Ising model on the Cairo pentagonal lattice, with J₁, J₂, J₃, J₅, J₆ and J₇

The infinite Cairo pentagonal lattice has sites (0,0), (4,4) of type A and (1,−3), (−3,−1), (3,1), (−1,3) of type B, repeated with periods (8,0) and (0,8), with metric R² = x² + y². Each site has a spin σ = ±1, and H = Σ J σᵢσⱼ, counting each pair once, with couplings labelled by symmetry class.

class | R² | example | pairs per site
1 | 8 | (5,−1) to (3,1), B–B | 1/3
2 | 10 | (0,0) to (3,1), A–B | 4/3
3 | 20 | (3,1) to (−1,3), B–B | 4/3
5 | 32 | (0,0) to (4,4), A–A | 2/3
6 | 40 | (−3,−1) to (3,1), B–B | 2/3
7 | 52 | (1,−3) to (−5,1), B–B | 4/3

Bound the ground-state energy per site, E₀, for (J₁, J₂, J₃, J₅, J₆, J₇) = (10, −5, −4, 1, 1, 3), (3, 2, −1, −1, −1, 1), (4, 1, 2, −2, −1, −1), (12, 8, 3, 7, 7, 10) and (5, −3, 1, −1, 5, 5).

With spatial averages C = ⟨σᵢσⱼ⟩, the energy per site is E = (1/3)J₁C₁ + (4/3)J₂C₂ + (4/3)J₃C₃ + (2/3)J₅C₅ + (2/3)J₆C₆ + (4/3)J₇C₇. An inequality that holds in every state of a small cluster can be averaged over all the cluster's symmetry images. That makes it a linear constraint on these moments in any configuration, periodic or not. Below, a, b, c, … are the values on a cluster's sites, in order, and brackets give the classes of their pairs. Each step adds a constraint that the last optimum violates, and minimizes E again. The steps were picked from a wider search, with the final certificate known.

For (10, −5, −4, 1, 1, 3), E = (10/3)C₁ − (20/3)C₂ − (16/3)C₃ + (2/3)C₅ + (2/3)C₆ + 4C₇. Term by term, E ≥ −62/3 at the moments (C₁, C₂, C₃, C₅, C₆, C₇) = (−1, 1, 1, −1, −1, −1).
On the triangle a (3,1), b (−1,3), c (1,5) [bc in class 1; ab, ac in 3], ⟨(b+c−a)²⟩ = 3 + 2C₁ − 4C₃ ≥ 1, as the sum is odd, so L₁ = 1 + C₁ − 2C₃ ≥ 0. It was −2 at the last optimum; now linear programming gives E ≥ −46/3 at (−1, 1, 0, −1, −1, −1).
On the straight row a (−3,−1), b (0,0), c (3,1) [ab, bc in 2; ac in 6], (a−b+c)² ≥ 1 gives L₂ = 1 − 2C₂ + C₆ ≥ 0. It was −2; now E ≥ −14 at (−1, 1, 0, −1, 1, −1).
On (−3,−1), (3,1), (1,5) [bc in 3; ab in 6; ac in 7], (a−b+c)² ≥ 1 gives L₃ = 1 − C₃ − C₆ + C₇ ≥ 0. It was −1; now E ≥ −34/3 at (−1, 1/2, 0, −1, 0, −1).
On (5,−1), (−1,3), (1,5) [bc in 1; ab, ac in 7], (a+b+c)² ≥ 1 gives L₄ = 1 + C₁ + 2C₇ ≥ 0. It was −2; now E ≥ −10 at (−1, 1, 0, −1, 1, 0).
On (0,0), (3,1), (4,4) [ab, bc in 2; ac in 5], (a−b+c)² ≥ 1 gives L₅ = 1 − 2C₂ + C₅ ≥ 0. It was −2; now E ≥ −26/3 at (−1, 1, 0, 1, 1, 0).
On (0,0), (3,1), (−1,3) [ab, ac in 2; bc in 3], (b+c−a)² ≥ 1 gives L₆ = 1 − 2C₂ + C₃ ≥ 0. It was −1; now E ≥ −74/9 at (−1/3, 2/3, 1/3, 1/3, 1/3, −1/3).
The certificate is E + 74/9 = (19/9)L₁ + (20/9)L₂ + (14/9)L₃ + (11/9)L₄ + (2/3)L₅ + (4/9)L₆, in which no term is negative. From above, a search of periodic cells suggests σ = −1 only where y ≡ 0, 1, 3, 4, 7, 17, 20, 21, 23 mod 24 (18-site cell). Per cell 4 of 6, 4 of 24, 8 of 24, 4 of 12, 4 of 12 and 16 of 24 pairs are antiparallel, which matches the optimum, so E₀ = −74/9.
Relative to the ordering energy (a uniformly random configuration’s energy minus this one’s), 74/9, the gap went 151%, 86%, 70%, 38%, 22%, 5.4%, 0, and dropping one constraint reopens it to 46% (L₁), 54% (L₂), 38% (L₃), 30% (L₄), 11% (L₅) or 5.4% (L₆). For general couplings the multipliers are (2J₁ − J₂ − 2J₃ − J₅ − J₆ − 4J₇)/9 on L₁, (4J₆ + 4J₇ − 2J₁ − 2J₂ − 4J₃ − 2J₅)/9 on L₂, (4J₇ − 2J₁ − 2J₂ − 4J₃ − 2J₅ − 2J₆)/9 on L₃, (J₁ + J₂ + 2J₃ + J₅ + J₆ + 4J₇)/9 on L₄, 2J₅/3 on L₅ and (2J₁ − 4J₂ + 4J₃ − 4J₅ − 4J₆ − 4J₇)/9 on L₆. Varying J₆ alone, the proof holds for −4 ≤ J₆ ≤ 2. Below −4 the structure is beaten by σ = −1 only at (1,−3), (−3,−1), (0,0), (3,1), (−1,3), with periods (8,8), (8,−8) (12-site cell), with moments (−1, 1/2, 0, 0, 1, 0).

For (3, 2, −1, −1, −1, 1), E = C₁ + (8/3)C₂ − (4/3)C₃ − (2/3)C₅ − (2/3)C₆ + (4/3)C₇. With L₁ to L₆, E ≥ −5 at (−1, −1, 0, 1, 1, 0).
On the sites of L₆, (a+b+c)² ≥ 1 gives L₇ = 1 + 2C₂ + C₃ ≥ 0. It was −1; now E ≥ −13/3 at (1, −1, 1, 1, −1, −1).
On the sites of L₂, (a+b+c)² ≥ 1 gives L₈ = 1 + 2C₂ + C₆ ≥ 0. It was −2; now E ≥ −35/9 at (−1/3, −2/3, 1/3, 1, 1/3, −1/3).
On a (4,4), b (0,0), c (−1,3), d (1,5) [cd in 1; bc, da in 2; ab in 5], one of a = b, b ≠ c, c ≠ d, d ≠ a must fail. Their failure rates obey (1 − C₅)/2 + 2(1 + C₂)/2 + (1 + C₁)/2 ≥ 1, or L₉ = 2 + C₁ + 2C₂ − C₅ ≥ 0. It was −2/3; now E ≥ −31/9 at (−1/3, −2/3, 1/3, 1/3, 1/3, −1/3).
The certificate is E + 31/9 = (2/9)L₁ + (10/9)L₃ + (1/9)L₄ + (2/9)L₇ + (4/9)L₈ + (2/3)L₉. Take σ = −1 only where y ≡ 0, 4, 5, 9, 11, 13, 15, 19, 20 mod 24 (18-site cell). Per cell 4 of 6, 20 of 24, 8 of 24, 4 of 12, 4 of 12 and 16 of 24 pairs are antiparallel, which matches the optimum, so E₀ = −31/9.
Relative to the ordering energy, 31/9, the gap went 45%, 26%, 13%, 0, and dropping one constraint reopens it to 6.5% (L₁), 65% (L₃), 6.5% (L₄), 6.5% (L₇), 26% (L₈) or 13% (L₉). As C₇ = −1/3 − (1/3)L₁ + (1/3)L₃ + (1/3)L₄ − (1/3)L₇ + (1/3)L₈, any configuration within ε of E₀ has −1/3 − (3/2)ε ≤ C₇ ≤ −1/3 + 3ε.

For (4, 1, 2, −2, −1, −1), E = (4/3)C₁ + (4/3)C₂ + (8/3)C₃ − (4/3)C₅ − (2/3)C₆ − (4/3)C₇. With L₁ to L₉, E ≥ −22/3 at (−1, 0, −1, 1, 1, 1).
On the sites of L₁, (a+b+c)² ≥ 1 gives L₁₀ = 1 + C₁ + 2C₃ ≥ 0. It was −2; now E ≥ −46/9 at (−1/3, −1/3, −1/3, 1, 1, 1).
On the sites of L₃, (b+c−a)² ≥ 1 gives L₁₁ = 1 + C₃ − C₆ − C₇ ≥ 0. It was −4/3; now E ≥ −38/9 at (−1/3, −1/3, −1/3, 1, −1/3, 1).
On the sites of L₄, (b+c−a)² ≥ 1 gives L₁₂ = 1 + C₁ − 2C₇ ≥ 0. It was −4/3; now E ≥ −34/9 at (−1/3, −1/3, −1/3, 1, 1/3, 1/3).
The certificate is E + 34/9 = (4/9)L₇ + (2/9)L₉ + (7/9)L₁₀ + (2/3)L₁₁ + (1/3)L₁₂ + (10/9)(1 − C₅). Take σ = +1 only where y ≡ 1, 3 mod 6 (18-site cell). Per cell 4 of 6, 16 of 24, 16 of 24, 0 of 12, 4 of 12 and 8 of 24 pairs are antiparallel, which matches the optimum, so E₀ = −34/9.
Relative to the ordering energy, 34/9, the gap went 94%, 35%, 12%, 0, and dropping one constraint reopens it to 5.9% (L₇), 5.9% (L₉), 41% (L₁₀), 24% (L₁₁) or 12% (L₁₂). The simpler choice of σ = +1 only at (1,−3), (5,−1), (−5,1), (−1,3), (4,4), with periods (8,8), (8,−8) (12-site cell) has moments (−1, −1/2, 0, 0, 1, 0), so the certificate's nonzero term is 1 − C₅ = 1, and it lies (10/9)·1 = 10/9 above the lower bound.

For (12, 8, 3, 7, 7, 10), E = 4C₁ + (32/3)C₂ + 4C₃ + (14/3)C₅ + (14/3)C₆ + (40/3)C₇. With L₁ to L₁₂, E ≥ −68/3 at (1, 0, −1, −1, −1, −1).
On the sites of L₃, (a+b+c)² ≥ 1 gives L₁₃ = 1 + C₃ + C₆ + C₇ ≥ 0. It was −2; now E ≥ −58/3 at (1, −1/2, 0, −1, 0, −1).
On the sites of L₅, (a+b+c)² ≥ 1 gives L₁₄ = 1 + 2C₂ + C₅ ≥ 0. It was −1; now E ≥ −44/3 at (1, −1/2, 0, 0, 0, −1).
On (5,−1), (3,1), (−1,3) [ab in 1; bc in 3; ac in 7], (a−b+c)² ≥ 1 gives L₁₅ = 1 − C₁ − C₃ + C₇ ≥ 0. It was −1; now E ≥ −100/7 at (3/7, −3/7, −1/7, −1/7, −1/7, −5/7).
On the centred square a (1,−3), b (−3,−1), c (0,0), d (3,1), e (−1,3) [ac, bc, cd, ce in 2; ab, ad, be, de in 3; ae, bd in 6], ⟨(a+b+c+d+e)²⟩ = 5 + 8C₂ + 8C₃ + 4C₆ ≥ 1, so L₁₆ = 1 + 2C₂ + 2C₃ + C₆ ≥ 0. It was −2/7; now E ≥ −128/9 at (1/3, −1/3, 0, −1/3, −1/3, −2/3).
The certificate is E + 128/9 = (40/9)L₄ + (4/9)L₈ + 4L₁₃ + (14/3)L₁₄ + (4/9)L₁₅ + (2/9)L₁₆. Take σ = −1 only where y ≡ 0, 3, 5, 7, 8, 12, 15, 17, 19 mod 24 (18-site cell). Per cell 2 of 6, 16 of 24, 12 of 24, 8 of 12, 8 of 12 and 20 of 24 pairs are antiparallel, which matches the optimum, so E₀ = −128/9.
Relative to the ordering energy, 128/9, the gap went 59%, 36%, 3.1%, 0.45%, 0, and dropping one constraint reopens it to 59% (L₄), 3.1% (L₈), 19% (L₁₃), 23% (L₁₄), 3.1% (L₁₅) or 0.45% (L₁₆). In this structure (0,8) and (4,20) and their periodic copies can each change at no cost, and no two share a term, so the residual entropy is at least (1/9) ln 2 per site.

For (5, −3, 1, −1, 5, 5), E = (5/3)C₁ − 4C₂ + (4/3)C₃ − (2/3)C₅ + (10/3)C₆ + (20/3)C₇. With L₁ to L₁₆, E ≥ −149/21 at (3/7, 3/7, −1/7, 1, −1/7, −5/7).
On a (0,0), b (4,4), c (1,5), d (−3,−1) [bc, da in 2; ab in 5; cd in 7], one of a = b, b = c, c ≠ d, d = a must fail. Their failure rates obey (1 − C₅)/2 + 2(1 − C₂)/2 + (1 + C₇)/2 ≥ 1, or L₁₇ = 2 − 2C₂ − C₅ + C₇ ≥ 0. It was −4/7; now E ≥ −103/15 at (1/5, 1/5, 1/5, 1, −3/5, −3/5).
On (1,−3), (−5,1), (1,5) [ab, bc in 7; ac in a further class 9, with R² = 64], (a+b+c)² ≥ 1 gives 1 + 2C₇ + C₉ ≥ 0. On a (1,−3), b (−3,−1), c (3,1), d (−1,3), e (1,5) [de in 1; ab, ac, bd, cd, ce in 3; ad, bc in 6; be in 7; ae in 9], ⟨(b+c+e−a−d)²⟩ = 5 − 2C₁ − 6C₃ + 4C₆ + 2C₇ − 2C₉ ≥ 1, so 2 − C₁ − 3C₃ + 2C₆ + C₇ − C₉ ≥ 0. Adding these two cancels C₉ and leaves L₁₈ = 3 − C₁ − 3C₃ + 2C₆ + 3C₇ ≥ 0. It was −4/5; now E ≥ −61/9 at (1/3, 1/3, 0, 2/3, −1/3, −2/3).
The certificate is E + 61/9 = (4/3)L₂ + (17/9)L₄ + (16/9)L₁₃ + (1/9)L₁₅ + (2/3)L₁₇ + (1/9)L₁₈. Take σ = −1 only where x − y ≡ 0, 2, 4, 10, 18, 22, 30, 32, 36, 38, 40, 44 mod 48 (36-site cell). Per cell 4 of 12, 16 of 48, 24 of 48, 4 of 24, 16 of 24 and 40 of 48 pairs are antiparallel, which matches the optimum, so E₀ = −61/9.
Relative to the ordering energy, 61/9, the gap went 4.7%, 1.3%, 0, and dropping one constraint reopens it to 23% (L₂), 52% (L₄), 21% (L₁₃), 0.60% (L₁₅), 4.7% (L₁₇) or 1.3% (L₁₈). For general couplings the multipliers are (2J₅ − 2J₂)/3 on L₂, (J₁ − 2J₂ + 4J₅ − 2J₆ + 4J₇)/9 on L₄, (2J₂ + 6J₃ + 2J₆ + 2J₇ − J₁ − J₅)/9 on L₁₃, (6J₃ + 13J₅ + 10J₇ − 5J₁ − 8J₂ − 8J₆)/18 on L₁₅, −2J₅/3 on L₁₇ and (J₁ + 4J₂ − 6J₃ − 5J₅ + 4J₆ − 2J₇)/18 on L₁₈. Varying J₅ alone, the proof holds for −15/13 ≤ J₅ ≤ −3/5.

The searches whose results were kept took 0.06 s, with candidate clusters and inequalities already listed.